Which solvable potential comes closest to a potential that changes its power?

In the continuum in three dimensions, H = −∇² + V(r) (ħ = 1, mass ½), with V(r) = 30r√(1 + r²). With n radial nodes, bound the levels (n = 0, ℓ = 3), (n = 0, ℓ = 4), (n = 3, ℓ = 0) and (n = 0, ℓ = 6) by pointwise comparison with solvable potentials. Errors, in brackets, are relative to the kinetic energy.

Bounds are rounded outwards (lower ones down, upper ones up). Errors and the gap come from the printed numbers.

Let U be V plus the centrifugal term. If U − W ≥ c everywhere, min–max puts each level above c plus W's level, and U − W ≤ c puts it below. Each c is proved in interval arithmetic, for rounded parameters. Only some of the forms tried are listed. On each side the last is the best, leaving aside any that barely improves on a simpler one. Errors are measured from the middle of the node count's interval.

For n = 0, ℓ = 3, U = 30r√(1 + r²) + 12/r², and a validated node count gives 60.9842 < E < 60.9843, with a kinetic energy near 25.7.
- The pseudoharmonic form, W = s(s − 1)/r² + b²r², has the level b(4n + 2s + 1). With s = 3.8 and b = 5.47: W = 10.64/r² + 29.9209r² and U − W ≥ 13.707, tightest at r ≈ 0.78. Adding 5.47·8.6 ≈ 47.042 gives E ≥ 60.74 (0.95%).
- The Pöschl–Teller form, W = α²s(s − 1)/sinh²(αr) − α²b(b + 1) sech²(αr), has the level −α²(b − s − 2n)² if b > s + 2n. With α = 0.2, s = 3.91 and b = 143: W = 0.455124/sinh²(0.2r) − 823.68 sech²(0.2r) and U − W ≥ 834.7867, tightest at r ≈ 1.1. Adding −(0.2·139.09)² ≈ −773.8411 gives E ≥ 60.945 (0.15%).
- Oscillator, with s = 4 and b = 5.71: W = 12/r² + 32.6041r² and U − W ≤ 9.918, tightest at r ≈ 0.88. Adding 5.71·9 ≈ 51.390 gives E ≤ 61.31 (1.3%).
- The trigonometric Rosen–Morse form, W = s(s − 1)α²/sin²(αr) − bα cot(αr), has the level −b²/(2n + 2s)² + α²(n + s)² inside a wall at π/α. With α = 1.4, s = 4.87 and b = 28.3: W = 36.939924/sin²(1.4r) − 39.62 cot(1.4r) and U − W ≤ 23.249, tightest at r ≈ 0.61 and 1.1. Adding 6.818² − (28.3/9.74)² ≈ 38.043 gives E ≤ 61.30 (1.2%).
- From above, the search found no gain from moving s away from 4 in the oscillator form.
The gap is 1.4%. This is how far the two best curves lie from U:
r | 0.47 | 0.65 | 0.85 | 1.1 | 1.3
probability inside r | 2% | 15% | 49% | 87% | 98%
Pöschl–Teller, below | 0.204 | 0.009 | 0.019 | 0.001 | 0.111
trigonometric Rosen–Morse, above | 0.861 | 0.053 | 0.172 | 0.028 | 1.599

For n = 0, ℓ = 4, U = 30r√(1 + r²) + 20/r², and a validated node count gives 72.4014 < E < 72.4015, with a kinetic energy near 31.1.
- Pseudoharmonic, with s = 4.82 and b = 5.47: W = 18.4124/r² + 29.9209r² and U − W ≥ 14.045, tightest at r ≈ 0.87. Adding 5.47·10.64 ≈ 58.201 gives E ≥ 72.24 (0.52%).
- Pöschl–Teller, with α = 0.14, s = 4.9 and b = 287: W = 0.374556/sinh²(0.14r) − 1620.0576 sech²(0.14r) and U − W ≥ 1632.1533, tightest at r ≈ 1.1. Adding −(0.14·282.1)² ≈ −1559.7760 gives E ≥ 72.377 (0.079%).
- Oscillator, with s = 5 and b = 5.65: W = 20/r² + 31.9225r² and U − W ≤ 10.506, tightest at r ≈ 0.98. Adding 5.65·11 ≈ 62.150 gives E ≤ 72.66 (0.83%).
- Trigonometric Rosen–Morse, with α = 1.2, s = 6.34 and b = 45.7: W = 48.752064/sin²(1.2r) − 54.84 cot(1.2r) and U − W ≤ 27.748, tightest at r ≈ 0.76 and 1.2. Adding 7.608² − (45.7/12.68)² ≈ 44.8921 gives E ≤ 72.65 (0.80%).

For n = 3, ℓ = 0, U = 30r√(1 + r²), and a validated node count gives 93.59 < E < 93.60, with a kinetic energy near 41.9.
- Oscillator, with s = 1 and b = 5.47: W = 29.9209r² and U − W ≥ 0, tightest at r = 0. Adding 5.47·15 ≈ 82.05 gives E ≥ 82.0 (28%).
- Pseudoharmonic, with s = 0.84 and b = 5.47: W = −0.1344/r² + 29.9209r² and U − W ≥ 8.01, tightest at r ≈ 0.25. Adding 5.47·14.68 ≈ 80.30 gives E ≥ 88.3 (13%).
- Pöschl–Teller, with α = 0.28, s = 0.95 and b = 77.6: W = −0.003724/sinh²(0.28r) − 478.189824 sech²(0.28r) and U − W ≥ 483.91, tightest at r ≈ 0.17 and 1.4. Adding −(0.28·70.65)² ≈ −391.33 gives E ≥ 92.5 (2.6%).
- Trigonometric Rosen–Morse, with α = 1.5, s = 2.12 and b = 20.8: W = 5.3424/sin²(1.5r) − 31.2 cot(1.5r) and U − W ≤ 47.25, tightest at r ≈ 0.24 and 1.5. Adding 7.68² − (20.8/10.24)² ≈ 54.86 gives E ≤ 102.2 (21%).
- Oscillator, with s = 1 and b = 5.58: W = 31.1364r² and U − W ≤ 11.41, tightest at r ≈ 1.2. Adding 5.58·15 ≈ 83.70 gives E ≤ 95.2 (3.8%).

For n = 0, ℓ = 6, U = 30r√(1 + r²) + 42/r², and a validated node count gives 94.9309 < E < 94.9310, with a kinetic energy near 41.9.
- Pseudoharmonic, with s = 6.84 and b = 5.47: W = 39.9456/r² + 29.9209r² and U − W ≥ 14.5499, tightest at r ≈ 1.1. Adding 5.47·14.68 ≈ 80.2996 gives E ≥ 94.849 (0.20%).
- Pöschl–Teller, with α = 0.092, s = 6.91 and b = 657: W = 0.3456536784/sinh²(0.092r) − 3659.037984 sech²(0.092r) and U − W ≥ 3671.9406, tightest at r ≈ 0.90. Adding −(0.092·650.09)² ≈ −3577.0304 gives E ≥ 94.910 (0.050%).
- Trigonometric Rosen–Morse, with α = 1, s = 8.99 and b = 78.2: W = 71.8301/sin²(r) − 78.2 cot(r) and U − W ≤ 33.211, tightest at r ≈ 0.96 and 1.4. Adding 8.99² − (78.2/17.98)² ≈ 61.904 gives E ≤ 95.12 (0.45%).
- Oscillator, with s = 7 and b = 5.58: W = 42/r² + 31.1364r² and U − W ≤ 11.401, tightest at r ≈ 1.2. Adding 5.58·15 ≈ 83.700 gives E ≤ 95.11 (0.43%).

By these comparisons, the step from (n = 0, ℓ = 4) up to (n = 3, ℓ = 0) is between 19.8 and 22.9, which proves their order.